Consistent marginals for the spin-1 XXZ sawtooth chain with single-ion anisotropy

Each cell n ∈ ℤ has spins aₙ and bₙ of length 1 (ħ = 1), and

H = Σₙ [aˣₙbˣₙ + aʸₙbʸₙ + bˣₙaˣₙ₊₁ + bʸₙaʸₙ₊₁ + 3 (aᶻₙbᶻₙ + bᶻₙaᶻₙ₊₁ + aᶻₙaᶻₙ₊₁) + aˣₙaˣₙ₊₁ + aʸₙaʸₙ₊₁ − 0.25 [(aᶻₙ)² + (bᶻₙ)²]].

Bound the ground-state energy per cell, e, by requiring a cluster's density matrix to look translation invariant.

Gaps and percentages come from the printed, rounded numbers, unless stated otherwise.

On the consecutive sites a₁, b₁, a₂, b₂ (written a₁…b₂), sharing each term equally among its copies gives

K = (1/2) (aˣ₁bˣ₁ + aʸ₁bʸ₁ + aˣ₂bˣ₂ + aʸ₂bʸ₂) + bˣ₁aˣ₂ + bʸ₁aʸ₂ + (3/2) (aᶻ₁bᶻ₁ + aᶻ₂bᶻ₂) + 3 (bᶻ₁aᶻ₂ + aᶻ₁aᶻ₂) + aˣ₁aˣ₂ + aʸ₁aʸ₂ − (1/8) [(aᶻ₁)² + (aᶻ₂)² + (bᶻ₁)² + (bᶻ₂)²],

whose translates add up to H. The lowest sectors of K begin at −4.739 for total Sᶻ = 0 (19 states), −5.722 for ±1 (16) and −6.833 for ±2 (10). So e ≥ −6.833 (bounds are verified and rounded outwards). Averaged over translations, the true state has the same reduced density matrix (marginal) on a₁b₁ and a₂b₂, and minimizing ⟨K⟩ under that condition raises the bound to −4.846. To see what matters, each row below requires one more operator to have the same mean on all its copies in the cluster. Each was picked for its gain and simplicity, from up to 13 tried at that step. Any last rows that gained almost nothing are left out.

operator | copies' means in the previous optimal density matrix | e ≥ | part of the full gain so far
aᶻₙbᶻₙ | 0.95, −0.95 | −5.101 | 87%
(aₙ·bₙ)² | 1.00, 1.70 | −4.861 | 99%

The multipliers of these conditions add terms that cancel between translates. Rounded, they give the certificate

K′ = 0.5 (aˣ₁bˣ₁ + aʸ₁bʸ₁) + 0.5 (aˣ₂bˣ₂ + aʸ₂bʸ₂) + bˣ₁aˣ₂ + bʸ₁aʸ₂ + 2.4 aᶻ₁bᶻ₁ + 0.6 aᶻ₂bᶻ₂ + 3 bᶻ₁aᶻ₂ + aˣ₁aˣ₂ + aʸ₁aʸ₂ + 3 aᶻ₁aᶻ₂ − 0.125 (aᶻ₁)² − 0.125 (aᶻ₂)² − 0.125 (bᶻ₁)² − 0.125 (bᶻ₂)² − 0.4 (a₁·b₁)² + 0.4 (a₂·b₂)².

The lowest sectors of K′ begin at −4.837 for total Sᶻ = 0, −4.8634 for ±1 and −4.781 for ±2. So e ≥ −4.864. The last row's −4.861 uses the multipliers before rounding, and the full −4.846 uses all the conditions, in separate certificates.

On a₁…a₃, equal shares give −4.774, and equal marginals on a₁b₁a₂ and a₂b₂a₃ give −4.580.

operator | copies' means in the previous optimal density matrix | e ≥ | part of the full gain so far | lost if only this row is dropped (from unrounded values)
aᶻₙbᶻₙ | −0.66, −0.16 | −4.702 | 37% | 6%
{bₙ·aₙ, aₙ·aₙ₊₁} (anticommutator) | 1.56, −0.38 | −4.647 | 65% | 16%
{aₙ·aₙ₊₁, aₙ₊₁·bₙ} (anticommutator) | −0.72, 1.08 | −4.624 | 77% | 16%
(aᶻₙ)² | 0.84, 0.71, 0.78 | −4.606 | 87% | 9%
bᶻₙaᶻₙ₊₁ | −0.35, −0.58 | −4.595 | 92% | 6%

Rounded, the multipliers of these conditions give

K″ = 0.5 (aˣ₁bˣ₁ + aʸ₁bʸ₁) + 0.5 (aˣ₂bˣ₂ + aʸ₂bʸ₂) + 0.5 (bˣ₁aˣ₂ + bʸ₁aʸ₂) + 0.5 (bˣ₂aˣ₃ + bʸ₂aʸ₃) + 1.41 aᶻ₁bᶻ₁ + 1.59 aᶻ₂bᶻ₂ + 1.59 bᶻ₁aᶻ₂ + 1.41 bᶻ₂aᶻ₃ + 0.5 (aˣ₁aˣ₂ + aʸ₁aʸ₂) + 0.5 (aˣ₂aˣ₃ + aʸ₂aʸ₃) + 1.5 aᶻ₁aᶻ₂ + 1.5 aᶻ₂aᶻ₃ + 0.04 (aᶻ₁)² − 0.33 (aᶻ₂)² + 0.04 (aᶻ₃)² − 0.125 (bᶻ₁)² − 0.125 (bᶻ₂)² + 0.06 {b₁·a₁, a₁·a₂} − 0.06 {b₂·a₂, a₂·a₃} − 0.06 {a₁·a₂, a₂·b₁} + 0.06 {a₂·a₃, a₃·b₂}.

The lowest sectors of K″ begin at −4.596 for total Sᶻ = 0, −4.573 for ±1, −4.593 for ±2 and −4.604 for ±3. So e ≥ −4.604. The last row's −4.595 uses the multipliers before rounding, and the full −4.580 uses all the conditions, in separate certificates.

Matrix-product states of bond dimension χ give e ≤ −4.287 (χ = 2), −4.414 (χ = 4), −4.452 (χ = 8), −4.461 (χ = 16) and −4.464 (χ = 32). The best product state found has −3.698, so the correlation energy is about 0.766. The table's three lower bounds impose no condition, equal means for the terms of H, and equal marginals. The gap from the third to −4.464 is given relative to the correlation energy.

best cluster tried of each length | states | no condition | terms of H | marginals | gap | time
a₁b₁a₂ | 27 | −5.335 | −5.335 | −5.335 | 114% | 0.4 s
a₁…b₂ | 81 | −6.833 | −5.076 | −4.846 | 50% | 0.1 s
a₁…a₃ | 243 | −4.774 | −4.645 | −4.580 | 15% | 0.2 s
a₁…b₃ | 729 | −5.815 | −4.635 | −4.536 | 9.4% | 1 s

Hence −4.536 ≤ e ≤ −4.464. The lower bound comes from the marginals on a₁…b₃, by a separate certificate that is not printed. On a₁…b₃, operators outside H close 58% of the gap left at −4.635.

uncertified mean (a selection) | optimum on 4 spins | on 6 | trial state
aˣₙbˣₙ + aʸₙbʸₙ | −0.412 | −0.429 | −0.519
bˣₙaˣₙ₊₁ + bʸₙaʸₙ₊₁ | −0.361 | −0.441 | −0.519
aᶻₙbᶻₙ | −0.355 | −0.458 | −0.463
bᶻₙaᶻₙ₊₁ | −0.322 | −0.460 | −0.463
aˣₙaˣₙ₊₁ + aʸₙaʸₙ₊₁ | −0.753 | −0.395 | −0.221
aᶻₙaᶻₙ₊₁ | −0.303 | −0.040 | −0.016
(aᶻₙ)² | 0.657 | 0.738 | 0.751
(bᶻₙ)² | 0.853 | 0.842 | 0.767

The optimum has entropy 1.31 bits on a₁…b₂ but 2.55 on a₁b₁, a drop that no translation-invariant state can have. On a₁…b₃ the drop is 0.40 bits.

With coefficient g on O = (aᶻₙ)² + (bᶻₙ)², equal marginals within a₁…b₃ and freshly optimized trial states with χ ≤ 16 give:

g | e ≥ | e ≤ | product state | gap | ⟨O⟩ at the optimum | in the trial state
−0.125 | −4.339 | −4.273 | −3.473 | 8.3% | 1.561 | 1.491
−0.25 | −4.536 | −4.461 | −3.698 | 9.8% | 1.580 | 1.513
−0.375 | −4.734 | −4.651 | −3.925 | 11% | 1.600 | 1.534
−0.5 | −4.936 | −4.844 | −4.152 | 13% | 1.618 | 1.554
−0.75 | −5.344 | −5.237 | −4.612 | 17% | 1.641 | 1.600